BH⁵⁺ at a bond length of 1.5, lowest δ state: finding a lower bound with a short, complete proof

An electron moves around two fixed nuclei on the z axis: A, of charge 5, at z = −0.75, and B, of charge 1, at z = 0.75. The boron nucleus is A, not B. The electron's distances are a from A and b from B. E is the lowest level with angular momentum 2 about the z axis. In atomic units, without the constant Coulomb energy between A and B,
  H = −∇²/2 + V, with V = −5/a − 1/b.
A large variational calculation gives a computed E, which guides the searches but is not used in the proofs. The task is to prove a lower bound without a basis set, and to find an upper bound.

Use the prolate spheroidal coordinates λ = 2(a + b)/3 and μ = 2(a − b)/3, and let p = λ² − μ², so that λ ≥ 1, −1 ≤ μ ≤ 1 and V = 16μ/(3p) − 8λ/p. The lowest state is unique and has no nodes beyond those that its symmetry forces, so it is χ times a function of λ and μ, where χ = (x + iy)². As ∇²χ = 0, ∇²(χf) = χΔf, where Δf = ∇²f + 2∇χ·∇f/χ. Then
  |∇λ|² = 16(λ² − 1)/(9p), |∇μ|² = 16(1 − μ²)/(9p), ∇λ·∇μ = 0, Δλ = 32λ/(3p), Δμ = −32μ/(3p).

The local energy of φ = χ exp(−S) is
  W = Hφ/φ = V + ΔS/2 − |∇S|²/2.
For any state ψ of this form, integration by parts gives ⟨ψ|H − W|ψ⟩ = ∫|∇ψ − ψ∇φ/φ|²/2 ≥ 0, so E ≥ inf W (Barta's inequality). Here S must be finite inside the region. It may have cusps, but no kink across a surface, which would add a delta function to W. To be checked by hand, the proof must be short, so allow at most 25 terms in the numerator of W minus a constant, as one fraction in λ and μ. Limits are for ε → 0⁺. Proved bounds are rounded outwards, the window comes from the printed bounds, and its percentage is rounded up.

A beam search adds simple terms to S one at a time, within that limit, with constants sized from the variational calculation. At each step it keeps up to three forms of S, judged by their gap to the computed E and the length of the numerator, and in all it tries about 60. The steps below retrace the winning form, and show in hindsight that all but the last fall short of the final bound. Each new term is compared with others that are picked afterwards, from those that do clearly worse, or from the best few of those that are too long for the search.

Start with S = αλ + βμ, for which
  W = −8α²(λ² − 1)/(9p) − 8β²(1 − μ²)/(9p) + 8(2α − 3)λ/(3p) + 16(1 − β)μ/(3p).
A search over simple configurations finds a few that bound inf W from above.
  At λ = 1 + ε, μ = −1 (at A), εW tends to C₁ = 8α/3 + 8β/3 − 20/3, which must not be negative.
  At λ = 3, μ = 1 (on the axis, 1.5 from B), W is W₁ = −8α²/9 + 2α − 2β/3 − 7/3.
So inf W ≤ W₁ + C₁/4 = −8α²/9 + 8α/3 − 4 = −2 − 2(2α − 3)²/9. Whatever the coefficients, that is at most −2.

Some candidates for a term γf, with all the coefficients optimized (computed):
  f | terms in the numerator | best γ | inf W
  μ² | 7 | −0.079 | −1.855
  ln(λ) | 7 | no gain (meaning under about 1% of what is left to gain)
  μ⁶ | 11 | −0.073 | −1.895
  1/λ | 9 | no gain
  ln(4 − μ) | 11 | 2.2 | −1.849
The winning form has f = ln(4 − μ), for which Δf = (96μ/(4 − μ) − 16(1 − μ²)/(4 − μ)²)/(9p), so that S = αλ + βμ + γ ln(4 − μ) and
  W = −8α²(λ² − 1)/(9p) + 8(2α − 3)λ/(3p) + 16(1 − β)μ/(3p) + 16γμ/(3p(4 − μ)) − 8γ(1 − μ²)/(9p(4 − μ)²) − 8(1 − μ²)(β − γ/(4 − μ))²/(9p).
A search over simple configurations finds a few that bound inf W from above.
  At λ = 2, μ = 0 (in the midplane), W is W₁ = −2α²/3 − 2β²/9 + βγ/9 − γ²/72 + 8α/3 − γ/72 − 4.
  At λ = 3, μ = −0.5 (1.9 from A), W is W₂ = −256α²/315 − 8β²/105 + 32βγ/945 − 32γ²/8505 + 64α/35 + 32β/105 − 608γ/8505 − 64/21.
  At λ = 2, μ = −1 (on the axis, 0.75 from A), W is W₃ = −8α²/9 + 32α/9 + 16β/9 − 16γ/45 − 64/9.
  At λ = 2, μ = 1 (on the axis, 0.75 from B), W is W₄ = −8α²/9 + 32α/9 − 16β/9 + 16γ/27 − 32/9.
So inf W ≤ 3W₁/10 + 33W₂/50 + 3W₃/100 + W₄/100 = −6079α²/7875 − 307β²/2625 + 877βγ/15750 − 7541γ²/1134000 + 16924α/7875 + 1864β/7875 − 12721γ/226800 − 218/63, which is concave. Whatever the coefficients, that is at most −1.844.

Some candidates for a term δf, with all the coefficients optimized (computed):
  f | terms in the numerator | best δ | inf W
  1/λ | 23 | 0.050 | −1.8446
  μ² | 13 | no gain
  ln(λ² + μ²) | 35 | −0.028 | −1.8434
  1/λ² | 26 | 0.023 | −1.8467
  ln(3 − μ²) | 23 | no gain
  ln(λ) | 17 | −0.068 | −1.8412
The winning form has f = ln(λ), for which Δf = 16(1/λ² + 5)/(9p), so that S = αλ + βμ + γ ln(4 − μ) + δ ln(λ).
The optimum has α ≈ 1.42, β ≈ 1.58, γ ≈ 2.19 and δ ≈ −0.0680. To leave room to round the coefficients, aim for E ≥ −1.8415. No short proof of that is found, nor of E ≥ −1.842, so settle for E ≥ −1.843.

Round the coefficients to fractions one at a time, optimizing the rest again. Repeat with larger denominators, and keep the shortest proof found. With S = 1.4275λ + 1.5875μ + 2.205 ln(4 − μ) − 0.07 ln(λ),
  p(V + 1.843) = 1843λ²/1000 − 8λ + 16μ/3 − 1843μ²/1000
  pΔS/2 = −14/(225λ²) − 14/45 + 571λ/75 − 127μ/15 + 294μ/(25(4 − μ)) − 49(1 − μ²)/(25(4 − μ)²)
  p|∇S|²/2 = 8(571/400 − 7/(100λ))²(λ² − 1)/9 + 8(1 − μ²)(127/80 − 441/(200(4 − μ)))²/9
The variables separate, as p(W + 1.843) = F + G with
  F = −217/(3750λ²) − 3997/(22500λ) + 269257/180000 − 4703λ/22500 + 5699λ²/180000
  G = −47μ/15 − 1843μ²/1000 + 294μ/(25(4 − μ)) − 49(1 − μ²)/(25(4 − μ)²) − 8(1 − μ²)(127/80 − 441/(200(4 − μ)))²/9
Numerically, F is lowest near λ = 1.00, at 1.0830, and G near μ = 0.50, at −1.0786. As p > 0, it is enough to prove F ≥ 1.08 and G ≥ −1.08.
Clearing the denominators of F,
  N = 180000λ²(F − 1.08) = −10416 − 31976λ + 74857λ² − 37624λ³ + 5699λ⁴
Put λ = 1 + w, with w ≥ 0. Then
  N = 540 + 27662w − 3821w² − 14828w³ + 5699w⁴
Rounding each coefficient down gives N ≥ 20Q, where
  Q = 27 + 1350w − 195w² − 750w³ + 280w⁴
    Its terms come closest to cancelling near w = 2, so try simple squares, including some that are small there, and choose among them by linear programming:
    = 15w(2 − w)²(84 + 71w)/4 + 27 + 90w + 55w⁴/4
Clearing the denominators of G,
  M = 180000(1.08 + G)(4 − μ)² = 8636 − 6340μ − 19701μ² − 15740μ³ + 71485μ⁴
Put μ = 1 − 2v, with 0 ≤ v ≤ 1. Then
  M = 38340 − 385956v + 1447956v² − 2161600v³ + 1143760v⁴
    Its terms come closest to cancelling near v = 0.71, so try simple squares, including some that are small there, and choose among them by linear programming:
    = 2000(4 − 20v + 21v²)² + 380(1 − v)(4 − 20v + 21v²)² + 16885v³(2 − 3v)² + 4(1 − v)(65 + 296v + 9125v² + 5600v³) + 15615v⁵
In the final forms, every term is a product of squares and of factors that are nonnegative in the allowed ranges, so W ≥ −1.843 everywhere, and E ≥ −1.843.

For an upper bound, try ψ = χP exp(−S), with S = αλ and P a polynomial. With the parameters optimized (computed), a constant polynomial gives −1.70652. Add up to three more terms, one at a time, for as long as each closes at least 5% of the gap to the computed E and leaves the working short.
For the first of them, 10 candidates are tried. The best, and a few of those that do clearly worse, would give:
  λμ: −1.80178
  μ: −1.82190
  λμ²: −1.70740
  μ³: −1.75763
Keep μ.
The other nine are tried for the next term, and are listed in the same way:
  μ⁴: −1.83321
  λμ: −1.82190
  λ: −1.82190
  μ²: −1.83774
Keep μ².
The other eight are tried for the next term, and are listed in the same way:
  λ: −1.83774
  λ²μ²: −1.83774
  λμ²: −1.83774
  μ³: −1.83873
  λμ: −1.83774
Keep μ³.

Take S = 7λ/5 and P = 23 − 24μ + 15μ² − 6μ³. By the variational principle E ≤ ⟨WP² + |∇P|²/2⟩/⟨P²⟩, where ⟨X⟩ is the mean of X with weight |χ|² exp(−2S). Here
  W = V + ΔS/2 − |∇S|²/2 = 8(49 − 15λ + 150μ − 49λ²)/(225p)
  P² = 529 − 1104μ + 1266μ² − 996μ³ + 513μ⁴ − 180μ⁵ + 36μ⁶
  |∇P|²/2 = 32(16 − 40μ + 33μ² + 10μ³ − 40μ⁴ + 30μ⁵ − 9μ⁶)/p
The volume element times |χ|² is proportional to (1 − μ²)²(λ² − 1)²(λ² − μ²), with μ from −1 to 1 and λ from 1 to ∞. Every integrand is then a polynomial times exp(−kλ), and the integrals Aₙ of λⁿ exp(−kλ) obey Aₙ = A₀ + nAₙ₋₁/k.
With the exact means, ⟨P²⟩ ≈ 727.8451 and ⟨WP² + |∇P|²/2⟩ ≈ −1338.303, which proves E ≤ −1.83871.

Together, −1.843 ≤ E ≤ −1.83871, a window of 0.00429. The continuum for this symmetry starts at 0, so the state is bound, and the window is at most 0.24% of its binding energy.